Sturmian bounds for H₆⁵⁺ as a triangle with spokes

Nuclei 1–3 (charge 1) are at height z = 0, 1.5 from the z axis, at azimuths 0°, 120° and 240°; nuclei 4–6 (charge 1) are at height z = 0, 4 from the z axis, at azimuths 0°, 120° and 240°. They are held fixed. An electron in ℝ³, at distances r₁, …, r₆ from them, has H = −½Δ − 1/r₁ − … − 1/r₆ in atomic units. We enclose its ground energy E.

Bounds are rounded outwards (lower ones down, upper ones up), and the ratios Mv/v up for E's lower bound and down for its upper one. Gaps and percentages of −E come from the printed bounds.

The point group D₃h makes the sites within {1–3} and {4–6} equivalent. The table gives the distances Rᵢⱼ, the potential of the other charges Zⱼ, and ⟨H⟩ (rounded up) in each nucleus's own 1s orbital. Distances, overlaps and matrices are shown rounded, but used unrounded.
site | to 1 | to 2 | to 3 | to 4 | to 5 | to 6 | Σ Zⱼ/Rᵢⱼ | 1s energy
1 | 0 | 2.60 | 2.60 | 2.5 | 4.92 | 4.92 | 1.58 | −2.05
4 | 2.5 | 4.92 | 4.92 | 0 | 6.93 | 6.93 | 1.09 | −1.58
Site 1 gives E ≤ −2.05, and merging all 6 units of charge gives E ≥ −18.

In the inner product of −½Δ + k²/2, k/rᵢ = Σₙ Pᵢₙ/n, where Pᵢₙ projects on the n² Sturmians of shell n about site i (hydrogen orbitals, all with exponent k). So H ≥ −k²/2 exactly when K = Σ ZᵢPᵢₙ/n is at most k (Birman–Schwinger). Past shell N, replacing 1/n by 1/(N+1) raises K and gives a lower bound on E, while replacing it by 0 gives an upper bound. As Σₙ Pᵢₙ = 1, either leaves a finite matrix.

For N = 1, K ≤ 3 + ½Σ ZᵢPᵢ₁, and that sum's nonzero eigenvalues are those of Mᵢⱼ = S(Rᵢⱼ)Zⱼ, with the overlap S(R) = (1+kR)e^(−kR). For a positive v, the top one lies between the least and greatest (Mv)ᵢ/vᵢ (Collatz–Wielandt). At k = 3.55, S(2.5) = 0.0014, S(2.60) = 0.0010 and the rest are under 0.0005. With v = 1 the greatest ratio is 1.004. So K ≤ 3 + 1.004/2 ≤ 3.55, and E ≥ −6.30125.
For the upper bound, K ≥ Σ ZᵢPᵢ₁. At k = 1.33, S(2.5) = 0.156, S(2.60) = 0.141, S(4.92) = 0.011 and S(6.93) = 0.0010. Here are M, with its columns summed over equivalent sites, and a v:
M | 1–3 | 4–6 | v | Mv/v
1 | 1.281 | 0.177 | 2 | 1.369
4 | 0.177 | 1.002 | 1 | 1.356
So K reaches 1.356 ≥ 1.33, and E ≤ −0.88445.

For N = 2, K ≤ 2 + Σ Zᵢ(2Pᵢ₁/3 + Pᵢ₂/6). The ground state is positive, hence symmetric, which leaves 6 functions: the 1s, the 2s and the 2p that points away from the centroid, each summed over equivalent sites and divided by the root of their number. With w = kR, overlaps along a bond are e^(−w) times −2w²/3 (1s, 2s), 1+w−2w²/3+w³/3 (2s, 2s), 2w(1+w)/3 (1s, facing 2p), w(1+w−w²)/3 (2s, facing 2p), 1+w−w³/3 (parallel 2pσ) and 1+w+w²/3 (2pπ). At k = 2.7, let G be the Gram matrix, and d be 2.7 − 2 divided by 2Zᵢ/3 or Zᵢ/6. Then G ≤ diag(d) proves K ≤ k.
G | 1s on 1–3 | 2s on 1–3 | 2p on 1–3 | 1s on 4–6 | 2s on 4–6 | 2p on 4–6 | d
1s on 1–3 | 1.014 | −0.059 | −0.058 | 0.009 | −0.036 | −0.041 | 1.05
2s on 1–3 | −0.059 | 1.162 | 0.150 | −0.036 | 0.096 | 0.102 | 4.2
2p on 1–3 | −0.058 | 0.150 | 1.155 | 0.041 | −0.098 | −0.109 | 4.2
1s on 4–6 | 0.009 | −0.036 | 0.041 | 1.000 | −4×10⁻⁶ | −3×10⁻⁶ | 1.05
2s on 4–6 | −0.036 | 0.096 | −0.098 | −4×10⁻⁶ | 1.000 | 3×10⁻⁵ | 4.2
2p on 4–6 | −0.041 | 0.102 | −0.109 | −3×10⁻⁶ | 3×10⁻⁵ | 1.000 | 4.2
diag(d) − G has the positive pivots 0.0356, 2.94, 2.93, 0.0466, 3.15 and 3.14, so E ≥ −3.645.

More shells, with k tuned, give these bounds in interval arithmetic. Only functions invariant under D₃h are needed, as the ground state is positive.
N | functions | tail 6/(N+1) | lower | upper | gap/(−E) | time
1 | 2 | 3 | −6.14 | −0.91 | 235% | 30 ms
2 | 6 | 2 | −3.60 | −1.24 | 106% | 30 ms
3 | 14 | 3/2 | −2.71 | −1.58 | 51% | 30 ms
4 | 26 | 6/5 | −2.42 | −1.83 | 26% | 30 ms
6 | 68 | 6/7 | −2.27 | −2.12 | 6.7% | 40 ms
8 | 140 | 2/3 | −2.247 | −2.205 | 1.9% | 70 ms
12 | 406 | 6/13 | −2.236 | −2.224 | 0.54% | 0.3 s
16 | 888 | 6/17 | −2.2335 | −2.2285 | 0.22% | 1.6 s
20 | 1650 | 2/7 | −2.2327 | −2.2300 | 0.12% | 4.7 s
From N = 12 to 20 the gap falls like N^−2.9. The upper bound passes site 1's −2.05 by N = 6. An uncertified Ritz calculation in 294 Gaussians gives −2.2316.

A cut only misprices the weight beyond it. Here, uncertified, are the N = 20 trial state's weights ⟨Pᵢₙ⟩ in percent, the Gaussians' ⟨1/rᵢ⟩ = −∂E/∂Zᵢ, and the same derivative of the N = 2 lower bound.
site | n=1 | 2 | 3 | 4 | 5 | 6 | 7 | n>7 | ⟨1/rᵢ⟩ | at N=2
1 | 24.0 | 23.8 | 25.1 | 17.6 | 4.8 | 1.8 | 0.9 | 2.0 | 0.654 | 1.36
4 | 0.5 | 2.0 | 7.9 | 18.2 | 24.5 | 21.2 | 12.9 | 12.8 | 0.262 | 0.955
So ⟨−½Δ⟩ ≈ −2.232 + 3×0.654 + 3×0.262 ≈ 0.52. Cutting only some sites from 16 shells to 2 drops the lower bound from −2.234 to −2.977 for {4–6} (33% of −E) and −2.439 for {1–3} (9.2%).

Taking one nucleus away, with the others fixed, releases its repulsion less the rise in E:
removed | N | new E | repulsion lost | net energy released
1 | 12 | [−1.776, −1.762] | [1.5759, 1.5760] | [1.105, 1.122]
4 | 12 | [−1.9930, −1.9843] | [1.0948, 1.0949] | [0.846, 0.858]
Losing nucleus 1 provably releases most among these.